Stark shift of selenophenol at 3 kV/cm

Treat selenophenol (SMILES [SeH]c1ccccc1), with the dihedral C–C–Se–H near 90°, as a rigid rotor with principal axes a, b and c, ignoring nuclear spin and any torsion or inversion (whose tunnelling can average away a component of a real dipole). Its calculated dipole (B3LYP/def2-SVPD) is 1.48 D along the a axis and 0.48 D along the c axis. With no angular momentum about the field, a state is a function of the field's direction n = (x, y, z) in the frame (a, b, c). In GHz, with its rounded rotational constants, a coupling of 0.5034 per D·kV/cm and L = −i n×∇ on the unit sphere,

H = 5.53 L_x² + 0.943 L_y² + 0.811 L_z² − 2.24x − 0.72z.

Bound its lowest eigenvalue E, and how well 3 kV/cm orients the dipole. All claims are about this model, not about experiment.

Bounds, including derived ones and any figure marked "at least", are rounded outwards (lower ones down, upper ones up), and the field term's minimum is rounded down. Gaps and percentages come from the printed bounds.

The field term alone gives E ≥ −2.35288. To use the kinetic energy, take Barta's bound E ≥ min Hψ/ψ with ψ = exp(k·n). The linear part of this local energy is (1.754k_x − 2.24)x + (6.473k_z − 0.72)z, when k_y = 0, and the rest is −5.53(n×k)_x² − 0.943(n×k)_y² − 0.811(n×k)_z². Cancelling the linear part, with k ≈ (1.28, 0, 0.111), proves E ≥ −1.550. The better choice k = (0.83, 0, 0.097) has

Hψ/ψ ≈ −0.7842x − 0.0921z − 0.0089x² + 0.1518xz − 0.6107y² − 0.6496z².

Add 0.659(x² + y² + z² − 1), which is zero, and complete the squares:

0.6501(x + 0.1168z − 0.6031)² + 0.04827y² + 0.0005014(z − 0.5421)² − 0.8956.

Done in exact fractions, this gives E ≥ −0.896.

From above, k = (1, 0, 0.1) has |⟨n⟩| = coth 2|k| − 1/(2|k|) = 0.539046, with |k| = 1.00499, and energy (0.539046/1.00499)(0.877·1² + 3.2365·0.1² − 2.24·1 − 0.72·0.1). Hence E ≤ −0.7523.

For a convergent ladder, keep the spherical harmonics up to J, and within the rest replace the field term by its minimum, about −2.35288. That lowers H and leaves only shell J + 1 coupled; higher shells lie above 0.811(J + 2)(J + 3) − 2.35288. At J = 0 the coupled levels solve E = −2.24²/[3(−0.599 − E)] − 0.72²/[3(4.120 − E)], the rest of shell 1 lies at 3.988, and the bound is the least of all these.

J | lower | Ritz (upper) | gap/|E| | time
0 | −1.7 | 0 | 224% | 4 ms
1 | −0.793 | −0.704 | 12% | 5 ms
2 | −0.7590 | −0.7575 | 0.20% | 7 ms
3 | −0.7586410 | −0.7586332 | 0.0010% | 5 ms
4 | −0.75864002 | −0.75863999 | 4.0×10⁻⁶% | 6 ms

So the exponentials miss E by 18% from below and 0.84% from above, and the ladder passes them at J = 1 and J = 2. Second-order perturbation theory, −(2.24²/1.754 + 0.72²/6.473)/3 = −0.980, is too low by at least 0.22. Harmonic libration about the field, with quanta 2.107 and 2.428, gives half their sum less 2.35288, or −0.0854, too high by at least 0.67. Taken alone, the dipole along a gives [−0.73843, −0.73842] and the dipole along c gives [−0.026630, −0.026629]; their sum is too low by at least 0.0064.

E is concave in the field, and its slope against the relative field is −√(2.24² + 0.72²)⟨cos⟩, for the angle between dipole and field. At 2.97 and 3.03 kV/cm it is at least −0.746173 and −0.771164, against at most −0.758639 midway. So (−0.746173 + 0.758639)/0.01 ≤ √(2.24² + 0.72²)⟨cos⟩ ≤ (−0.758639 + 0.771164)/0.01, and for selenophenol ⟨cos⟩ lies in [0.5298, 0.5324]. The last Ritz state has ⟨n⟩ = (0.54, 0, 0.056), uncertified, for a dipole along (0.952, 0, 0.306). The next eigenvalue of this H, 1.754 above E without a field, lies in [2.081800, 2.081801] by the last row's matrices, which is 2.84043 to 2.84045 above it.

Gaps and ratios use the printed bounds unless stated. Intermediate decimals and uncertified values are each rounded from full precision, but the libration estimate uses the printed ones. The comparisons with E use the table's best bounds, which are tighter than the worked exponentials'.